The 3pπ level of NeLi¹²⁺ at R = 3 bohr

An electron in ℝ³ has H = −½Δ − 10/r_A − 3/r_B in atomic units, with A and B fixed 3 apart. In ξ = (r_A+r_B)/3 and η = (r_B−r_A)/3, 3pπ has axial angular momentum m = 1, one node in ξ and no node in η. We enclose the 3pπ eigenvalue E.

Bounds are rounded outwards (lower ones down, upper ones up). Gaps and percentages come from the printed numbers, unless stated otherwise.

At R = 0 the level is the 3p state of charge 13, at −169/18. At large R, 3pπ becomes A's n = 3 parabolic state with n₁ = 1, n₂ = 0, at −50/9. The multipole series −50/9 − 3/R + 27/(20R²) + 27/(100R³) estimates −6.396, without proof.

With E = −(2/9)p², 2r_Ar_B(H−E) splits into
X = −∂(ξ²−1)∂ + 1/(ξ²−1) + p²(ξ²−1) − 39ξ on ξ > 1 and Y = −∂(1−η²)∂ + 1/(1−η²) + p²(1−η²) − 21η on |η| < 1.
Let α be X's second eigenvalue, and β Y's lowest. Both grow with p, and they cancel at the p of 3pπ. So any p and λ with α ≥ λ ≥ −β prove E ≥ −(2/9)p², and the reverse inequalities prove the reverse.

For a lower bound take p = 5.4 and λ = −2.3, and put ν = 39/2p = 65/18 and x = 10.8(ξ−1). Expand in Laguerre functions, f = √x e^(−x/2) Σ cₖLₖ⁽¹⁾(x), whose squared norms go as the binomials C(k+1,1). X is the diagonal 21.6(k+1) − ν(ν−1) − 39, plus D†D with D = x d/dx + x/2 − 47/18, minus 5.4/(x+21.6). D†D is a sum of squares that link neighbouring k. The last term is −1/4 plus more squares, since f²x/(x+21.6) is the minimum of (f−d)² + xd²/21.6 over a second series d with coefficients dₖ. Dropping the squares that reach k ≥ 3 can only lower X + 2.3. It leaves a diagonal tail ≥ 40.0 and this form, exact in the proof and rounded here:
−24.78c₀² − 6.358c₁² + 55.26c₂² + (2.111c₀ + 2c₁)² + 2(1.111c₁ + 3c₂)² + 0.25(c₀ − d₀)² + 0.5(c₁ − d₁)² + 0.75(c₂ − d₂)² + 0.02315(d₀ − d₁)² + 0.06944(d₁ − d₂)².
Gaussian elimination, here and below on the exact form, gives the pivots 0.273 (d₀), −20.3 (c₀), 0.591 (d₁), 1.06 (c₁), 0.808 (d₂), 31.8 (c₂). Each negative one counts an eigenvalue under λ, and with one negative pivot, α ≥ −2.3.

On series Σ (2l+1)uₗPₗ⁽¹⁾(η) of associated Legendre functions, Y − 2.3 has the form Σ C(l+1,2)[(2l+1)(l²+l−23.3)uₗ² + 21(l+2)(uₗ−uₗ₊₁)² + 29.16(l+2)(l+3)(uₗ−uₗ₊₂)²/(2l+3)]. Dropping the squares that reach l ≥ 9 leaves a tail ≥ 66.7 and this symmetric 8×8 band matrix:
l | diagonal | to l+1 | to l+2 | pivot
1 | 69.08 | −63 | −69.98 | 69.1
2 | 305.4 | −252 | −249.9 | 248
3 | 1061 | −630 | −583.2 | 587
4 | 2956 | −1260 | −1113 | 1174
5 | 7038 | −2205 | −1884 | 2330
6 | 14891 | −3528 | −2939 | 5924
7 | 24438 | −5292 | – | 14643
8 | 38036 | – | – | 31330
With no negative pivot, β ≥ 2.3 and E ≥ −(2/9)(5.4)² ≥ −6.48.

For an upper bound keep every square, but set the coefficients with k ≥ 3 or l ≥ 9 to zero, which can only raise α and β. At p = 5.35, λ = −2.5 and ν = 390/107, X + 2.5 gives
−24.99c₀² − 7.180c₁² + 53.43c₂² + (2.145c₀ + 2c₁)² + 2(1.145c₁ + 3c₂)² + 3(0.1449c₂)² + 0.25(c₀ − d₀)² + 0.5(c₁ − d₁)² + 0.75(c₂ − d₂)² + 0.02336(d₀ − d₁)² + 0.07009(d₁ − d₂)² + 0.1402d₂²,
with pivots 0.273 (d₀), −20.4 (c₀), 0.591 (d₁), 0.414 (c₁), 0.943 (d₂), −41.7 (c₂), so α < −2.5. Y − 2.5 gives Σ C(l+1,2)[(2l+1)(l²+l−23.5)uₗ² + 21(l+2)(uₗ−uₗ₊₁)² + 28.6225(l+2)(l+3)(uₗ−uₗ₊₂)²/(2l+3)], which is about −685 at (u₁, u₂, u₃, u₄, u₅, u₆, u₇, u₈) = (36, 25, 14, 7, 3, 1, 0, 0). So β < 2.5 and E < −6.36.

Keeping N Laguerre and L Legendre terms, and tuning p, gives these bounds on E. The spreads are the distances between the two bounds on α, and on β, at the true p.
N | L | α spread | β spread | lower | upper | gap/(−E) | time
0 | 0 | – | – | −13.4 | none | – | 5 ms
3 | 2 | 0.0002 | 30 | −11.5 | −4.9 | 103% | 8 ms
3 | 4 | 0.0002 | 11 | −8.53 | −6.12 | 38% | 6 ms
3 | 6 | 0.0002 | 1 | −6.60 | −6.39 | 3.3% | 7 ms
3 | 8 | 0.0002 | 0.03 | −6.4132 | −6.4087 | 0.070% | 9 ms
3 | 10 | 0.0002 | 0.0002 | −6.409161 | −6.409080 | 0.0013% | 10 ms
4 | 12 | 8×10⁻⁷ | 1×10⁻⁶ | −6.40909192 | −6.40909160 | 5.0×10⁻⁶% | 9 ms
The first row, with no squares, solves 8p + 19.5/p − 380.25/p² = 58.25. With long cuts but one whole group of squares omitted, the bound is −9.21 without p²(1−η²) (44% too low), −7.13 without 21(1−η) (11% too low), −6.96 without D†D (8.6% too low) and −6.4154 without the differences of the dₖ (0.098% too low). The estimate −6.396 was 0.20% too high.

Uncertified, the eigenfunctions of X and Y for 3pπ have ⟨ξ⟩ = 1.384, ⟨ξ²⟩ = 2.001, ⟨η⟩ = 0.823 and ⟨η²⟩ = 0.692. So ⟨1/r_A⟩ = (2/3)(1.384 + 0.823)/(2.001 − 0.692) = 1.12, ⟨1/r_B⟩ = (2/3)(1.384 − 0.823)/(2.001 − 0.692) = 0.286. Their unrounded values give ⟨−½Δ⟩ = 5.69 and, by the virial theorem, dE/dR = 0.24.

Going through the united atom's n = 3 shell, cuts that reach a gap of 0.01% before rounding give:
level | ξ, η nodes | p | N | L | E
3sσ | 2, 0 | 5.3 | 4 | 9 | [−6.3236, −6.3230]
3pσ | 1, 1 | 5.4 | 4 | 11 | [−6.5263, −6.5259]
3pπ | 1, 0 | 5.4 | 3 | 9 | [−6.4096, −6.4090]
3dσ | 0, 2 | 6.0 | 3 | 10 | [−7.8836, −7.8831]
3dπ | 0, 1 | 5.5 | 3 | 11 | [−6.6970, −6.6967]
3dδ | 0, 0 | 5.4 | 3 | 9 | [−6.5236, −6.5232]
This proves 3dσ < 3dπ < 3pσ < 3dδ < 3pπ < 3sσ.